The monomer–dimer gas on a two-dimensional net with coordination 4, 5 and 6

The infinite net has sites A to E in each cell (r₁,r₂). The bonds are A–C, A–C(0,−1), A–D, A–D(0,−1), B–B(0,1), B–D, B–D(0,−1), B–E, B–E(0,−1), C–C(0,1), C–E(−1,0), E–E(0,1) and their translates, where a bare letter means cell 0. Dimers cover bonds, no two sharing a site, with activity z = 1/2. Bound the pressure p = lim (ln Z)/N per site.

Bounds are rounded outwards (lower ones down, upper ones up). Gaps and percentages come from the printed numbers.

By Heilmann–Lieb the matching polynomial's roots are real, with squares x ≤ 4(6 − 1) = 20. So p is the mean of g(x) = ½ ln(1 + (1/2)x), whose derivatives alternate in sign. By Godsil, ⟨xᵏ⟩ counts closed walks of length 2k on the tree of self-avoiding paths.

From A, the paths of 1, 2, … steps number 4, 14, 54, 198, 708, and the closed walks of 2, 4, … steps 4, 4² + 2×4 + 2×3 = 30, 4³ + 2×4×14 + 2×4² + 2×3² + 54 = 280, then 2934 and 33050.
From B, the paths of 1, 2, … steps number 6, 24, 84, 296, 1006, and the closed walks of 2, 4, … steps 6, 6² + 2×5 + 2×3 + 2×4 = 60, 6³ + 2×6×24 + 2×5² + 2×3² + 2×4² + 84 = 688, then 8408 and 106584.
From C, the paths of 1, 2, … steps number 5, 18, 62, 230, 830, and the closed walks of 2, 4, … steps 5, 5² + 2×3 + 3×4 = 43, 5³ + 2×5×18 + 2×3² + 3×4² + 62 = 433, then 4741 and 54847.
From D, the paths of 1, 2, … steps number 4, 16, 62, 218, 774, and the closed walks of 2, 4, … steps 4, 4² + 2×3 + 2×5 = 32, 4³ + 2×4×16 + 2×3² + 2×5² + 62 = 322, then 3620 and 43346.
From E, the paths of 1, 2, … steps number 5, 22, 84, 284, 958, and the closed walks of 2, 4, … steps 5, 5² + 2×5 + 3×4 = 47, 5³ + 2×5×22 + 2×5² + 3×4² + 84 = 527, then 6381 and 80517.
With four rings of 3 bonds per cell, the mean first departs from that on the tree of all non-reversing paths at k = 3: 2274/5 − 6×4/5 = 450.

For k = 0, 1, …, the moments mₖ = ⟨xᵏ⟩ begin 1, 24/5, 212/5, 450, 26084/5, 318344/5, 4017218/5, 51886796/5. The means of (20 − x)xᵏ begin 76/5, 268/5, 398, 18916/5, 203336/5, 2349662/5.

A Gauss, Radau or Lobatto rule replaces the spectrum by a few weighted nodes with the same moments up to order K, fixing none, one or both ends of x's range as nodes. The others are the roots of a polynomial that is orthogonal under the weight which vanishes at those ends. The rule integrates a Hermite interpolant of g, whose remainder has one sign, so rules with a node at 0 give lower bounds and the others upper bounds.
K = 1: Lobatto gives (19/25) g(0) + (6/25) g(20), so p ≥ 0.287.
   Gauss gives g(24/5), so p ≤ 0.612.
K = 2: Radau gives (121/265) g(0) + (144/265) g(53/6), so p ≥ 0.459.
   Radau gives 0.9227 g(67/19) + (121/1565) g(20) ≈ 0.469 + 0.093, so p ≤ 0.562.
K = 3: Lobatto gives 0.39908 g(0) + 0.57405 g(995/134) + 0.026872 g(20) ≈ 0 + 0.445 + 0.032, so p ≥ 0.477.
   Gauss, from the roots of 242x² − 3081x + 4528, gives 0.6676 g(1.695) + 0.3324 g(11.04) ≈ 0.205 + 0.312, so p ≤ 0.517.
K = 4: Radau, from the roots of 2264x² − 37254x + 116827, gives 0.29104 g(0) + 0.48324 g(4.216) + 0.22572 g(12.24) ≈ 0 + 0.2740 + 0.2215, so p ≥ 0.495.
   Radau, from the roots of 6618x² − 75358x + 92449, gives 0.6147 g(1.399) + 0.3761 g(9.988) + 0.009196 g(20) ≈ 0.163 + 0.337 + 0.011, so p ≤ 0.511.
K = 5: Lobatto, from the roots of 277347x² − 4212802x + 11705896, gives 0.2670 g(0) + 0.4673 g(3.661) + 0.2626 g(11.53) + 0.003089 g(20) ≈ 0 + 0.2431 + 0.2510 + 0.0037, so p ≥ 0.4978.
   Gauss, from the roots of 170007x³ − 3431222x² + 16841436x − 11858230, gives 0.4813 g(0.8428) + 0.354133 g(6.39199) + 0.16456 g(12.948) ≈ 0.08462 + 0.25394 + 0.16550, so p ≤ 0.5041.
K = 6: Radau, from the roots of 5929115x³ − 141354822x² + 944240422x − 1532735651, gives 0.2125 g(0) + 0.392336 g(2.39674) + 0.268335 g(8.05691) + 0.126817 g(13.3871) ≈ 0 + 0.154525 + 0.216696 + 0.129378, so p ≥ 0.5005.
   Radau, from the roots of 9192285x³ − 174338304x² + 783221294x − 484886117, gives 0.45106 g(0.7345) + 0.35528 g(5.757) + 0.192653 g(12.4744) + 0.0010094 g(20) ≈ 0.0705 + 0.2408 + 0.1907 + 0.0012, so p ≤ 0.5032.

Gaps are relative to the last row's midpoint, p ≈ 0.502, and some odd K are skipped.
K | p ≥ | p ≤ | gap/p
6 | 0.5005 | 0.5032 | 0.54%
7 | 0.5009 | 0.5021 | 0.24%
8 | 0.50142 | 0.50190 | 0.096%
10 | 0.501571 | 0.501662 | 0.018%
12 | 0.501600 | 0.501619 | 0.0038%
13 | 0.5016030 | 0.5016111 | 0.0016%
These rules and 13 exact moments took 4 s. The Mayer series begins 6/5 − 53/20 + 75/8 − 6521/160 ≈ −32.83, with growing terms. At K = 8, knowing only x ≤ 40 gives p ≤ 0.50197, and having no ceiling p ≤ 0.50204, which multiply the gap by 1.1 and 1.3.

The covered share of the sites is ρ = ⟨zx/(1 + zx)⟩. Its derivatives in x alternate too, and the rules without the top node are Padé approximants. These are the first few.
ρ ≤ 24z/(5 + 24z) ≤ 0.7059
ρ ≥ 144z/(30 + 265z) ≥ 0.4430
ρ ≤ (5808z + 22640z²)/(1210 + 15405z + 22640z²) ≤ 0.5877
ρ ≥ (54336z + 414128z²)/(11320 + 186270z + 584135z²) ≥ 0.5217
ρ ≤ (4080168z + 46307844z² + 59291150z³)/(850035 + 17156110z + 84207180z² + 59291150z³) ≤ 0.5550
K = 13 gives 0.544258 ≤ ρ ≤ 0.544337. The Bethe approximation, which ignores rings, gives p ≈ 0.5027, and that lies 0.22% of p above the upper bound.